Band minimum with Rashba spin–orbit coupling and a Zeeman term, in a hexagonal lattice with plane group p31m

A spin-½ particle in the infinite plane has H = p² + p₁σy − p₂σx + 0.2 σz + V, where p₁ and p₂ are the components of −i∇ along ∇x and across it (on the side of ∇y), and

V = −0.4 C₁ + 0.3 C₂ + 0.2 C₃
C₁ = cos(2x − y) + cos(x − 2y) + cos(x + y)
C₂ = sin(2x − y) − sin(x − 2y) − sin(x + y)
C₃ = cos 2x + cos 2y + cos(2x − 2y)

The coordinates are the phases bᵢ·r of the cell's reciprocal basis, so ∇² = ∂x² + ∂x∂y + ∂y², with energies in units of ħ²b₁²/2m. Reciprocal vectors G = (h, j) have integer entries, and |G|² = h² + hj + j². Bound its least energy E₁ over all Bloch vectors.

Bounds are rounded outwards (lower ones down, upper ones up), and squared distances are rounded up. Percentages come from the printed numbers.

Term by term V ≥ −(0.4×3 + 0.3×3 + 0.2×3) = −2.7, and subdividing the cell proves V ≥ v = −1.51. First bound E₀, the least energy of p² + V, whose eigenfunction is positive and so fully symmetric.

function | t = p² | mean square
f₁ = 1 | 0 | 1
f₂ = cos x + cos y + cos(x − y) | 1 | 3/2
f₃ = cos(2x − y) + cos(x − 2y) + cos(x + y) | 3 | 3/2
f₄ = sin(2x − y) − sin(x − 2y) − sin(x + y) | 3 | 3/2
f₅ = cos 2x + cos 2y + cos(2x − 2y) | 4 | 3/2
f₆ = cos(3x − 2y) + cos(3x − y) + cos(2x − 3y) + cos(2x + y) + cos(x − 3y) + cos(x + 2y) | 7 | 3
f₇ = cos 3x + cos 3y + cos(3x − 3y) | 9 | 3/2
f₈ = cos(4x − 2y) + cos(2x − 4y) + cos(2x + 2y) | 12 | 3/2
f₉ = sin(4x − 2y) − sin(2x − 4y) − sin(2x + 2y) | 12 | 3/2
f₁₀ = cos(4x − 3y) + cos(4x − y) + cos(3x − 4y) + cos(3x + y) + cos(x − 4y) + cos(x + 3y) | 13 | 3

C₁f₁ = f₃
C₂f₁ = f₄
C₃f₁ = f₅
Vf₁ = −0.4 f₃ + 0.3 f₄ + 0.2 f₅
C₁f₃ = (3/2) f₁ + f₃ + f₇ + (1/2) f₈
C₂f₃ = −f₄ + (1/2) f₉
C₃f₃ = f₂ + (1/2) f₆ + (1/2) f₁₀
Vf₃ = −0.6 f₁ + 0.2 f₂ − 0.4 f₃ − 0.3 f₄ + 0.1 f₆ − 0.4 f₇ − 0.2 f₈ + 0.15 f₉ + 0.1 f₁₀

Orthogonal to f₁ and f₃, p² + V ≥ t + v ≥ 1 − 1.51 = −0.51. So E = −0.526 is a lower bound if the Schur complement of p² + V − E on f₁ and f₃ is nonnegative. Each other function lowers that by at most the product of its couplings over t + v − E, which leaves [[a, b], [b, c]], with
a = 0.526 − 0.135/2.016 − 0.06/3.016 ≥ 0.4391
c = 4.689 − 0.06/0.016 − 0.135/2.016 − 0.03/6.016 − 0.24/8.016 − 0.09375/11.016 − 0.03/12.016 ≥ 0.8261
|b| = |−0.6 + 0.135/2.016| ≤ 0.5331
As a > 0 and ac ≥ b², E₀ ≥ −0.526. From above, f₁ + u f₃ has energy (−1.2 u + 3.9 u²)/(1 + 1.5 u²), and u = 0.15 gives E₀ ≤ −0.089. More functions give −0.1359 ≤ E₀ ≤ −0.1358.

Without V the least energy is min [p² − √(p² + 0.04)] = −0.29, so E₁ ≥ −1.800. Multiplying the minimizing spinor plane wave by that eigenfunction gives E₁ ≤ E₀ − 0.29 ≤ −0.425. Completing squares, H = (p₁ + 0.5σy)² + (p₂ − 0.5σx)² − 0.5 + 0.2σz + V. A gauge field, even a matrix one, can't bring the kinetic energy below that of the spinor's modulus, so this diamagnetic inequality gives E₁ ≥ E₀ − 0.5 − 0.2 ≥ −0.836. Or give a share s of p² to the spin terms and the rest to V, and add the two parts' least energies. These rows include the best of s = 0.1, 0.2, …, 0.9:

s | spin part ≥ | lattice part ≥ | E₁ ≥
0.4 | −0.641 | −0.231 | −0.872
0.6 | −0.441 | −0.353 | −0.794
0.8 | −0.345 | −0.619 | −0.964

V's symmetries, with the spin turned to match and time reversed for each reflection, leave 1/6 of the zone, a quadrilateral with corners Γ = (0, 0), M = (1/2, 0), M′ = (0, 1/2) and K = (1/3, 1/3). Keep 146 spinor waves, and use H ≥ p² − |p| − 1.71 on the rest, with |p| ≥ |G| − max |k|, in a Schur complement at energy 0.4, to get a lower matrix. Cut the domain into cells, and let μ be the lower matrix's least eigenvalue at k, which is at most the lowest band there. For any point c, μ − |k − c|² is concave in k, so its least value at the corners bounds the whole cell. With rounded entries, eight triangles give E₁ ≥ −0.498:

corners | μ there | c | squared distance to c | least difference
Γ, (0, 1/4), (1/6, 1/6) | −0.423, −0.454, −0.458 | (0.1, 0.14) | 0.044, 0.012, 0.007 | −0.467
Γ, (1/4, 0), (1/6, 1/6) | −0.423, −0.449, −0.458 | (0.12, 0.12) | 0.044, 0.016, 0.007 | −0.467
(0, 1/4), M′, (1/6, 1/6) | −0.454, −0.478, −0.458 | (0.06, 0.37) | 0.026, 0.013, 0.032 | −0.491
(1/12, 1/3), M′, K | −0.473, −0.478, −0.475 | (0.16, 0.42) | 0.021, 0.020, 0.023 | −0.498
(1/6, 1/6), (1/12, 1/3), K | −0.458, −0.473, −0.475 | (0.22, 0.31) | 0.032, 0.017, 0.017 | −0.492
(1/6, 1/6), (1/3, 1/12), K | −0.458, −0.470, −0.475 | (0.3, 0.24) | 0.033, 0.021, 0.013 | −0.491
(1/4, 0), M, (1/6, 1/6) | −0.449, −0.478, −0.458 | (0.37, 0.06) | 0.026, 0.013, 0.032 | −0.491
(1/3, 1/12), M, K | −0.470, −0.478, −0.475 | (0.42, 0.16) | 0.021, 0.020, 0.023 | −0.498

Ritz's value at (0, 31/64), found by the bisection below, gives E₁ ≤ −0.478089. The slack is the distance to the best upper bound, as a share of E₀ − E₁ ≈ 0.342. Now bisect the worst cell repeatedly, each half keeping its parent's bound if that is better. Here the corner values and distances aren't rounded.

method | E₁ ≥ | slack | time
diamagnetic | −0.836 | 105% | –
sharing, s = 0.6 | −0.794 | 92% | –
two triangles | −0.535 | 17% | 39 ms
eight triangles | −0.498 | 5.8% | 0.2 s
30 triangles | −0.4802 | 0.62% | 0.9 s
120 triangles | −0.478145 | 0.016% | 3.6 s

So −0.478145 ≤ E₁ ≤ −0.478089. At Γ the band is at least −0.423, so the minimum isn't there. The spin terms gain between 1.17 and 1.19 times what they do without V. At other couplings:

spin–orbit terms times | E₀ − E₁ | without V | a near-best k
0.5 | [0.211, 0.212] | 0.200 | (0, 0)
1 | [0.342, 0.343] | 0.290 | (0, 0.48)
1.5 | [0.746, 0.747] | 0.580 | (0, 0)